Local energies of the spin-(½, 3/2) Ising sawtooth chain with single-ion anisotropy and a field along x

Each cell n ∈ ℤ has spins aₙ and bₙ of lengths ½ and 3/2 (ħ = 1), and

H = Σₙ [aᶻₙbᶻₙ + bᶻₙaᶻₙ₊₁ + aᶻₙaᶻₙ₊₁ + 2 (bᶻₙ)² − 0.5 (aˣₙ + bˣₙ)].

Bound the ground-state energy per cell, e, by Barta's inequality with Jastrow functions.

Bounds are rounded outwards (lower ones down, upper ones and ⟨H⟩ up). Gaps come from the printed bounds.

No off-diagonal element in the z basis is positive. The ground state is then nonnegative, so for any ψ > 0, e is an average of the local energy Hψ/ψ per cell over configurations, and at least its minimum. For spins of length s and z component m, put ψ = φ Π √binomial(2s, s + m). A step from m to m ± 1 then contributes s ∓ m in place of a square root. A pattern lists the sites in the order a₁, b₁, a₂, … and repeats. Single and double arrows are m = ±½ and ±3/2.

For φ = 1 the local energy is 5.25 on ↑⇑, 0.25 on ↑↑, −0.75 on ↑↓, 2.25 on ↑⇓ and −0.25 on ↑↑↑↓, and a search of all patterns finds nothing lower than −0.75.

For φ = Πₙ u^((bᶻₙ)²), lowering aᶻₙ multiplies φ by 1; lowering bᶻₙ, by u^(−2bᶻₙ + 1) (with the values before the move).

pattern | local energy | at u = 1/2
↑⇑ | 6 − 0.75u⁻² | 3.0000
↑↑ | 0.5 − 0.25u² | 0.4375
↑↓ | −0.5 − 0.25u² | −0.5625
↑⇓ | 3 − 0.75u⁻² | 0.0000
↑↑↑↓ | −0.25u² | −0.0625
↑↓↑⇓ | 1.25 − 0.375u⁻² − 0.125u² | −0.2813

Each piece of the local energy depends on at most three consecutive spins, so a configuration is a path through overlapping words, and the lowest is a cycle. The table shows a few, including the lowest from a search of them all, the pattern ↑↓, so e ≥ −0.5625.

A matrix-product state of bond dimension 16 gives e ≤ −0.3970. Each row below optimizes one factor for every product of z components of its type and of even degree. Distances count places in the order above. The factors printed above were simplified, so a row of the same type can do better. A gap is the distance to −0.3970 as a fraction of that bound's depth below the infinite-temperature energy of 2.5.

products | factors | e ≥ | gap | some lowest patterns | ⟨H⟩ in ψ | time
one site | 1 | −0.553 | 5.4% | ↑⇓, ↓↑ | −0.288 | 0.01 s
pairs, distance ≤ 1 | 3 | −0.547 | 5.2% | ↑⇓, ↑↑↓↑ | −0.331 | 0.01 s
pairs, distance ≤ 2 | 5 | −0.453 | 1.9% | ↑⇑, ↑↓, ↑⇑↑↓ | −0.384 | 0.03 s
pairs, distance ≤ 3 | 7 | −0.450 | 1.8% | ↑⇑, ↑↓, ↑↑↓↓ | −0.382 | 0.06 s
pairs, distance ≤ 4 | 9 | −0.441 | 1.5% | ↑↑↓↑↑↓↓↓, ↑↓↑↓↑↓↓↓, ↑↑↓↑↓↑↓↑↑↓ | not computed | 0.4 s
degree ≤ 4, distance ≤ 2 | 13 | −0.424 | 0.93% | ↑⇑, ↑↑, ↓↓ | −0.3943 | 0.2 s
degree ≤ 4, distance ≤ 3 | 25 | −0.419 | 0.76% | ↑↓, ↑↑↑↓↑↓, ↑↑↓↑↑↓ | −0.3951 | 0.8 s

So local energies and that state give −0.419 ≤ e ≤ −0.3970. The lower bound comes from the optimized factors of the row “degree ≤ 4, distance ≤ 3”, by a separate certificate that is not printed. For comparison, locally translation-invariant density matrices on five spins give e ≥ −0.4048 (0.2 s), a gap of 0.0078, which is 2.8 times narrower than the 0.0220 of local energies. Altogether, with those density matrices, −0.4048 ≤ e ≤ −0.3970.